Ground-state phase diagram of the Ising model on the centred rectangular lattice

The infinite centred rectangular lattice consists of the integer points (x, y) with x + y even, with metric R² = x² + 2y². Each site has a spin σ = ±1, and H = Σ J σᵢσⱼ, counting each pair once, with couplings labelled by symmetry class.

class | R² | example | pairs per site
1 | 3 | (0,0) to (1,1) | 2
2 | 4 | (0,0) to (2,0) | 1
3 | 8 | (0,0) to (0,2) | 1
7 | 19 | (0,0) to (1,3) | 2

Bound the ground-state energy per site, E₀, for all real J₁, J₂, J₃ and J₇.

With spatial averages C = ⟨σᵢσⱼ⟩, the energy per site is E = 2J₁C₁ + J₂C₂ + J₃C₃ + 2J₇C₇. An inequality that holds in every state of a small cluster can be averaged over all the cluster's symmetry images. That makes it a linear constraint on these moments in any configuration, periodic or not. Below, a, b, c, … are the values on a cluster's sites, in order, and brackets give the classes of their pairs.

On the triangle a (0,0), b (1,1), c (0,2) [ab, bc in class 1; ac in 3], ⟨(a−b+c)²⟩ = 3 − 4C₁ + 2C₃ ≥ 1, as the sum is odd, so L₁ = 1 − 2C₁ + C₃ ≥ 0.
On the triangle a (0,0), b (2,0), c (1,1) [ac, bc in 1; ab in 2], (a+b−c)² ≥ 1 gives L₂ = 1 − 2C₁ + C₂ ≥ 0.
On (0,−2), (0,0), (1,1) [bc in 1; ab in 3; ac in 7], (a−b+c)² ≥ 1 gives L₃ = 1 − C₁ − C₃ + C₇ ≥ 0.
On the sites of L₃, (a+b−c)² ≥ 1 gives L₄ = 1 − C₁ + C₃ − C₇ ≥ 0.
On (0,0), (2,0), (1,3) [ab in 2; ac, bc in 7], (a+b−c)² ≥ 1 gives L₅ = 1 + C₂ − 2C₇ ≥ 0.
On the sites of L₅, (a+b+c)² ≥ 1 gives L₆ = 1 + C₂ + 2C₇ ≥ 0.
On the sites of L₃, (b+c−a)² ≥ 1 gives L₇ = 1 + C₁ − C₃ − C₇ ≥ 0.
On the sites of L₃, (a+b+c)² ≥ 1 gives L₈ = 1 + C₁ + C₃ + C₇ ≥ 0.
On the sites of L₁, (a+b+c)² ≥ 1 gives L₉ = 1 + 2C₁ + C₃ ≥ 0.
On the sites of L₂, (a+b+c)² ≥ 1 gives L₁₀ = 1 + 2C₁ + C₂ ≥ 0.

These, with the obvious 1 − C₂ ≥ 0, enclose a polytope with 9 vertices. As E is linear, its least value at a vertex bounds E₀ from below.

vertex | k with Lₖ = 0 | C₁ | C₂ | C₃ | C₇ | E
I | 1, 2, 3, 4, 5, 7 | 1 | 1 | 1 | 1 | 2J₁ + J₂ + J₃ + 2J₇
II | 1, 2, 4, 5, 6, 8, 9, 10 | 0 | −1 | −1 | 0 | −J₂ − J₃
III | 3, 6, 7, 8, 9, 10 | −1 | 1 | 1 | −1 | J₂ + J₃ − 2J₁ − 2J₇
IV | 4, 5, 7, 9 | −1/3 | 1 | −1/3 | 1 | (3J₂ + 6J₇ − 2J₁ − J₃)/3
V | 1, 2, 3, 6 | 1/2 | 0 | 0 | −1/2 | J₁ − J₇
VI | 1, 4, 8, 9 | 0 | 1 | −1 | 0 | J₂ − J₃
VII | 2, 3, 5, 6, 7, 10 | 0 | −1 | 1 | 0 | J₃ − J₂
VIII | 5, 7, 9, 10 | −1/2 | 0 | 0 | 1/2 | J₇ − J₁
IX | 1, 3, 6, 8 | 1/3 | 1 | −1/3 | −1 | (2J₁ + 3J₂ − J₃ − 6J₇)/3

Periodic structures realize these:
I: σ = +1 everywhere.
II: σ = −1 only where x − y ≡ 0 mod 4 (2-site cell).
III: σ = −1 only where x ≡ 0 mod 2 (2-site cell).
IV: σ = −1 only where y ≡ 0 mod 3 (3-site cell).
V: σ = −1 only where x − y ≡ 0, 2 mod 8 (4-site cell).
VI: σ = −1 only where y ≡ 0, 1 mod 4 (4-site cell).
VII: σ = −1 only where x ≡ 0, 1 mod 4 (4-site cell).
VIII: σ = −1 only where 3x − y ≡ 0, 2 mod 8 (4-site cell).
IX: σ = −1 only where y ≡ 0, 1, 2 mod 6 (6-site cell).

As all 9 are realized, the bound is always exact. A realized vertex is a ground state wherever no adjacent vertex (in brackets) is lower, for example:
VII: J₁ + J₂ + J₇ ≥ 0 (I), J₃ ≤ 0 (II), J₂ ≥ J₁ + J₇ (III), J₁ + J₂ ≥ J₃ + J₇ (V), J₂ + J₇ ≥ J₁ + J₃ (VIII).
VIII: J₁ ≥ J₂ + J₃ + J₇ (II), J₂ + J₃ ≥ J₁ + 3J₇ (III), J₁ + 3J₂ + 3J₇ ≥ J₃ (IV), J₁ + J₃ ≥ J₂ + J₇ (VII).
IX: J₁ + J₃ + 3J₇ ≥ 0 (I), 3J₇ ≥ J₁ + 3J₂ + J₃ (II), J₃ ≥ 2J₁ (III), J₁ + J₃ + 3J₇ ≥ 3J₂ (V), 3J₇ ≥ J₁ + J₃ (VI).

The last table starts from the box in which each moment has its own range, and admits the Lₖ by cluster size. It counts the region's vertices and those that a structure realizes. The searches whose results were kept took 0.5 s.

inequalities | vertices | realized | relative volume
none | 16 | 2 | 8.00
up to 3 sites | 9 | 9 | 1.00